Onsager's bound for Xe¹²⁺

In atomic units and in the continuum, 42 electrons around a fixed charge 54 have H = Σ (pᵢ²/2 − 54/rᵢ) + Σ 1/rᵢⱼ, with 861 pairs. Bound the lowest energy E.

Final and intermediate bounds are rounded outwards (lower ones down, upper ones up), with their coefficients rounded in the safe direction. Gaps and percentages come from the printed numbers.

1. Bare shells. The repulsion is positive and can be dropped. The levels −1458/n², with 2n² places each, fill as 2, 8, 18, 14, so E ≥ −1458·(2 + 8/4 + 18/9 + 14/16) = −40095/4 ≥ −10024.

2. Screened shells. Let v = δ/(e^(δr) − 1). Lowering the centrifugal 1/r² to v² + δv makes −54v solvable (Eckart), with levels −(54/n − nδ/2)²/2 for all ℓ < n. Once n²δ ≥ 108 a level counts as 0, which is higher. Their filled sum is at least
S = −(54 − δ/2)² − 4(27 − δ)² − 9(18 − 3δ/2)² − 7(27/2 − 2δ)² = −40095/4 + 1134δ − 105δ²/2.
A cloud with potential Q(1/r − v) turns p²/2 − 54/r into Q/54 of the screened operator plus 1 − Q/54 of the bare one, and each is filled separately.

3. One kernel for everything. The kernel w = 1/r − v has a positive Fourier transform (Mathieu's inequality), and w(0) = δ/2. So the w-energy of 42 unit charges and a central −Q, self-energies included, isn't negative: Σ 1/rᵢⱼ ≥ QΣ w(rᵢ) − (42 + Q²)δ/4. Here and below, the rows show the best Q from a scan of integers, and a few others.
Q = 21: E ≥ (7/18)S − (11/18)·10024 − (42/4 + 441/4)δ ≥ −10024 + 320.2δ − 20.42δ², at least −8769 for δ = 7.8.
Q = 28: E ≥ (14/27)S − (13/27)·10024 − (42/4 + 784/4)δ ≥ −10024 + 381.5δ − 27.23δ², at least −8688 for δ = 7.
Q = 42: E ≥ (7/9)S − (2/9)·10024 − (42/4 + 1764/4)δ ≥ −10024 + 430.5δ − 40.84δ², at least −8890 for δ = 5.3.

4. Onsager's inequality. The kernel (1 − e^(−μr))/r < 1/r is positive definite, and completing its square about a potential u(r)/r with u(0) = 0 gives Σ 1/rᵢⱼ ≥ Σ u(rᵢ)/rᵢ − ½∫(u′² + u″²/μ²)dr − 21μ. For u = Q(1 − rv) the integral term is Q²(δ + δ³/(5μ²))(15 − π²)/36, and (15 − π²)/36 < 1/7. The best μ/δ is near (2Q²/735)^(1/3).
Q = 21, μ = 1.1δ: E ≥ (7/18)S − (11/18)·10024 − (441/7 + 441/(35·1.1²) + 42·1.1/2)δ ≥ −10024 + 344.4δ − 20.42δ², at least −8572 for δ = 8.4.
Q = 31, μ = 1.4δ: E ≥ (31/54)S − (23/54)·10024 − (961/7 + 961/(35·1.4²) + 42·1.4/2)δ ≥ −10024 + 470.3δ − 30.14δ², at least −8190 for δ = 7.8.
Q = 42, μ = 1.7δ: E ≥ (7/9)S − (2/9)·10024 − (1764/7 + 1764/(35·1.7²) + 42·1.7/2)δ ≥ −10024 + 576.8δ − 40.84δ², at least −7988 for δ = 7.1.
Q = 48, μ = 1.8δ: E ≥ (8/9)S − (1/9)·10024 − (2304/7 + 2304/(35·1.8²) + 42·1.8/2)δ ≥ −10024 + 620.7δ − 46.67δ², at least −7961 for δ = 6.6.

5. A trial state. For this bound, take the filling 1s² 2p⁶ 2s² 3d¹⁰ 3s² 3p⁶ 4f¹⁴, which needn't be the atom's own. Average over determinants and drop exchange. By Newton's theorem each pair repels by at most ⟨1/r⟩ of its later member, so each subshell sees a point charge Z* and can be hydrogenic. Within a nodeless one there is a further factor 1 − C(4n, 2n)/16ⁿ, at most 5/8 for 1s, 0.73 for 2p, 0.78 for 3d and 0.81 for 4f. Some combination of hydrogenic 2p and 3p is orthogonal to the 2p already chosen, and serves as 3p with energy at most −Z*²/18; likewise for 2s and 3s.
1s²: Z* = 54 − 5/16 = 53.6875, energy −2·53.6875²/2 ≤ −2882
2p⁶: Z* = 54 − 2 − 2.5·0.73 = 50.175, energy −6·50.175²/8 ≤ −1888
2s²: Z* = 54 − 8 − 0.5 = 45.5, energy −2·45.5²/8 ≤ −517
3d¹⁰: Z* = 54 − 10 − 4.5·0.78 = 40.49, energy −10·40.49²/18 ≤ −910
3s²: Z* = 54 − 20 − 0.5 = 33.5, energy −2·33.5²/18 ≤ −124
3p⁶: Z* = 54 − 22 − 2.5 = 29.5, energy −6·29.5²/18 ≤ −290
4f¹⁴: Z* = 54 − 28 − 6.5·0.81 = 20.735, energy −14·20.735²/32 ≤ −188
The sum gives E ≤ −6799.

Result: −7961 ≤ E ≤ −6799. Relative to the trial state's total binding, 6799, the gaps are 47.4% (no repulsion), 27.8% (Onsager, one kernel) and 17.1% (Onsager). Screening with Q = 48 closes 64.0% of the first gap.

Uncertified slack: at Q = 48 and δ = 6.6 the true one-particle levels are 1s² −1304.4, 2s² −225.4, 2p⁶ −222.3, 3s² −46.8, 3p⁶ −44.1, 3d¹⁰ −38.2, 4s² −7.4, 4p⁶ −5.9, 4d⁶ −3.1. They sum to about −5202, against (8/9)S − (1/9)·10024 ≈ −5404, so step 2 loses 202. A numerical mean field with exchange gives −7185, which is 386 below the trial bound. That leaves 574 of the gap 1162 to Onsager's step and that estimate's own error.

Second case. Onsager's bound for Tb²³⁺. 42 electrons around a fixed charge 65 have H = Σ (pᵢ²/2 − 65/rᵢ) + Σ 1/rᵢⱼ, with 861 pairs.

1. Bare shells. The levels −4225/(2n²), with 2n² places each, fill as 2, 8, 18, 14, so E ≥ −(4225/2)·(2 + 8/4 + 18/9 + 14/16) = −232375/16 ≥ −14524.

2. Screened shells. Their filled sum is at least
S = −(65 − δ/2)² − 4(65/2 − δ)² − 9(65/3 − 3δ/2)² − 7(65/4 − 2δ)² = −232375/16 + 1365δ − 105δ²/2.

3. Onsager's inequality. The kernel (1 − e^(−μr))/r < 1/r is positive definite, and completing its square about a potential u(r)/r with u(0) = 0 gives Σ 1/rᵢⱼ ≥ Σ u(rᵢ)/rᵢ − ½∫(u′² + u″²/μ²)dr − 21μ. The best μ/δ is near (2Q²/735)^(1/3).
Q = 21, μ = 1.1δ: E ≥ (21/65)S − (44/65)·14524 − (441/7 + 441/(35·1.1²) + 42·1.1/2)δ ≥ −14524 + 344.4δ − 16.97δ², at least −12777 for δ = 10.
Q = 31, μ = 1.4δ: E ≥ (31/65)S − (34/65)·14524 − (961/7 + 961/(35·1.4²) + 42·1.4/2)δ ≥ −14524 + 470.3δ − 25.04δ², at least −12316 for δ = 9.4.
Q = 42, μ = 1.7δ: E ≥ (42/65)S − (23/65)·14524 − (1764/7 + 1764/(35·1.7²) + 42·1.7/2)δ ≥ −14524 + 576.8δ − 33.93δ², at least −12073 for δ = 8.5.
Q = 48, μ = 1.8δ: E ≥ (48/65)S − (17/65)·14524 − (2304/7 + 2304/(35·1.8²) + 42·1.8/2)δ ≥ −14524 + 620.7δ − 38.77δ², at least −12040 for δ = 8.

4. A trial state.
1s²: Z* = 65 − 5/16 = 64.6875, energy −2·64.6875²/2 ≤ −4184
2p⁶: Z* = 65 − 2 − 2.5·0.73 = 61.175, energy −6·61.175²/8 ≤ −2806
2s²: Z* = 65 − 8 − 0.5 = 56.5, energy −2·56.5²/8 ≤ −798
3d¹⁰: Z* = 65 − 10 − 4.5·0.78 = 51.49, energy −10·51.49²/18 ≤ −1472
3s²: Z* = 65 − 20 − 0.5 = 44.5, energy −2·44.5²/18 ≤ −220
3p⁶: Z* = 65 − 22 − 2.5 = 40.5, energy −6·40.5²/18 ≤ −546
4f¹⁴: Z* = 65 − 28 − 6.5·0.81 = 31.735, energy −14·31.735²/32 ≤ −440
The sum gives E ≤ −10466.

Result: −12040 ≤ E ≤ −10466. Relative to the trial state's total binding, 10466, the gaps are 38.8% (no repulsion) and 15.0% (Onsager). Screening with Q = 48 closes 61.2% of the first gap.

Uncertified slack: at Q = 48 and δ = 8 the true one-particle levels are 1s² −1926.4, 2s² −359.7, 2p⁶ −355.8, 3s² −94.9, 3p⁶ −91.6, 3d¹⁰ −84.5, 4s² −28.2, 4p⁶ −26.1, 4d⁶ −21.7. They sum to about −8635, against (48/65)S − (17/65)·14524 ≈ −8941, so step 2 loses 306. A numerical mean field with exchange gives −11002, which is 536 below the trial bound. That leaves 732 of the gap 1574 to Onsager's step and that estimate's own error.